Order of two Bloch levels at X in a rectangular lattice with plane group p2mm

A particle in the infinite continuum has H = −∇² + V, with

V = −0.1 C₁ + 0.1 C₂ + 0.1 C₃
C₁ = cos x
C₂ = cos y
C₃ = cos x cos y

The coordinates are the phases bᵢ·r of the cell's reciprocal basis, so ∇² = ∂x² + 2∂y², with energies in units of ħ²b₁²/2m. Reciprocal vectors G = (h, j) have integer entries, and |G|² = h² + 2j².

At Bloch vector k = (1/2, 0), sector A is even under (x, y) → (−x, y) and (−x, −y). Sector B is odd under (−x, y) and (−x, −y). Bound their lowest levels, E_A and E_B, and Δ = E_B − E_A.

Bounds are rounded outwards (lower ones down, upper ones up). Percentages, and bounds on Δ for this V, come from the printed numbers.

Term by term, V ≥ v = −(0.1×1 + 0.1×1 + 0.1×1) = −0.3.

Sector A has symmetrized waves of kinetic energy 0.25, 2.25, 2.25, …, of which six are needed.

function | kinetic energy t | mean square
f₁ = cos(x/2) | 0.25 | 1/2
f₂ = cos(3x/2) | 2.25 | 1/2
f₃ = cos(x/2) cos y | 2.25 | 1/4
f₄ = cos(3x/2) cos y | 4.25 | 1/4
f₅ = cos(x/2) cos 2y | 8.25 | 1/4
f₆ = cos(3x/2) cos 2y | 10.25 | 1/4

C₁f₁ = (1/2) f₁ + (1/2) f₂
C₂f₁ = f₃
C₃f₁ = (1/2) f₃ + (1/2) f₄
Vf₁ = −0.05 f₁ − 0.05 f₂ + 0.15 f₃ + 0.05 f₄
C₁f₃ = (1/2) f₃ + (1/2) f₄
C₂f₃ = (1/2) f₁ + (1/2) f₅
C₃f₃ = (1/4) f₁ + (1/4) f₂ + (1/4) f₅ + (1/4) f₆
Vf₃ = 0.075 f₁ + 0.025 f₂ − 0.05 f₃ − 0.05 f₄ + 0.075 f₅ + 0.025 f₆

So f₁ has energy θ = 0.25 − 0.05 = 0.2, and squared couplings (after normalization) w₂ = 0.05² = 0.0025, w₃ = 0.15²/2 = 0.01125 and w₄ = 0.05²/2 = 0.00125. Orthogonal to f₁ and f₃, H ≥ t + v ≥ 2.25 − 0.3 = 1.95. So E = 0.1924 is a lower bound if the Schur complement of H − E on f₁ and f₃ is nonnegative. Each other function lowers that by at most the product of its couplings over t + v − E, which leaves 1/2 × [[a, b], [b, c]], with
a = 0.0076 − 0.0025/1.7576 − 0.00125/3.7576 ≥ 0.00584
c = 1.0038 − 0.000625/1.7576 − 0.00125/3.7576 − 0.0028125/7.7576 − 0.0003125/9.7576 ≥ 1.00271
|b| = |0.075 + 0.00125/1.7576 + 0.00125/3.7576| ≤ 0.07605
As a > 0 and ac ≥ b², E_A ≥ 0.1924. From above, f₁ + u f₃ has energy (0.2 + 0.15 u + 1.1 u²)/(1 + 0.5 u²), and u = −0.075 gives E_A ≤ 0.1944.

Sector B starts at t = 0.25, 2.25, 2.25, …, of which six are needed.

function | t | mean square
g₁ = sin(x/2) | 0.25 | 1/2
g₂ = sin(3x/2) | 2.25 | 1/2
g₃ = sin(x/2) cos y | 2.25 | 1/4
g₄ = sin(3x/2) cos y | 4.25 | 1/4
g₅ = sin(5x/2) | 6.25 | 1/2
g₆ = sin(5x/2) cos y | 8.25 | 1/4

C₁g₁ = −(1/2) g₁ + (1/2) g₂
C₂g₁ = g₃
C₃g₁ = −(1/2) g₃ + (1/2) g₄
Vg₁ = 0.05 g₁ − 0.05 g₂ + 0.05 g₃ + 0.05 g₄
C₁g₂ = (1/2) g₁ + (1/2) g₅
C₂g₂ = g₄
C₃g₂ = (1/2) g₃ + (1/2) g₆
Vg₂ = −0.05 g₁ + 0.05 g₃ + 0.1 g₄ − 0.05 g₅ + 0.05 g₆

Here θ = 0.25 + 0.05 = 0.3, and w₂ = 0.05² = 0.0025, w₃ = 0.05²/2 = 0.00125 and w₄ = 0.05²/2 = 0.00125. Keeping g₁ and g₂, with E = 0.2975 below 2.25 − 0.3:
a = 0.0025 − 0.00125/1.6525 − 0.00125/3.6525 ≥ 0.0014
c = 1.9525 − 0.00125/1.6525 − 0.005/3.6525 − 0.0025/5.6525 − 0.00125/7.6525 ≥ 1.94976
|b| = |−0.05 − 0.00125/1.6525 − 0.0025/3.6525| ≤ 0.05145
As a > 0 and ac ≥ b², E_B ≥ 0.2975. From above, g₁ + u g₂ has energy (0.3 − 0.1 u + 2.25 u²)/(1 + u²), and u = 0.026 gives E_B ≤ 0.2988.

So far 0.1031 ≤ Δ ≤ 0.1064, which already puts A lower. Now let P project on a sector's n functions of least kinetic energy, listed above or not. Ritz's upper bound ignores the rest. Schur's lower bound keeps the couplings to them, but lowers V to −0.3 among them. Aronszajn's lowers W = V + 0.3 ≥ 0 to WP(PWP)⁻¹PW, and also bounds the second level, which Temple's inequality needs.

sector | n | Ritz (upper) | Schur | Aronszajn | Temple | (upper − best lower)/splitting | time
A | 1 | 0.2000 | 0.1918 | 0.1921 | 0.1914 | 7.5% | 4 ms
A | 3 | 0.19309 | 0.19266 | 0.19266 | 0.19228 | 0.41% | 4 ms
A | 7 | 0.19269361 | 0.19269325 | 0.19269325 | 0.19269184 | 0.00034% | 3 ms
B | 1 | 0.3000 | 0.2973 | 0.2974 | 0.2969 | 2.5% | 4 ms
B | 3 | 0.29807 | 0.29766 | 0.29766 | 0.29730 | 0.39% | 4 ms
B | 7 | 0.29769426 | 0.29769415 | 0.29769415 | 0.29769375 | 0.00010% | 3 ms

Hence 0.10500054 ≤ Δ ≤ 0.10500101, and A is lower. Among all the levels at this k (uncertified), E_A is band 1 and E_B is band 2.

First-order perturbation theory gives Δ = 0.1. Second order gives 0.2 − 0.01375/2 − 0.00125/4 ≈ 0.19281 for A, which is provably too high, by about 0.11% of |Δ|. For B it gives 0.3 − 0.00375/2 − 0.00125/4 ≈ 0.29781, which is provably too high, by about 0.11% of |Δ|.

By Hellmann–Feynman, ⟨C⟩ is a level's slope in that term's amplitude. The means in the converged states are uncertified, and the last column is proved.

term | mean in f₁ | in state A | in g₁ | in state B | Δ without the term
C₁ | 1/2 | 0.53 | −1/2 | −0.47 | [0.00498, 0.00499]
C₂ | 0 | −0.08 | 0 | −0.03 | [0.100, 0.101]
C₃ | 0 | −0.05 | 0 | 0.01 | [0.0999, 0.1000]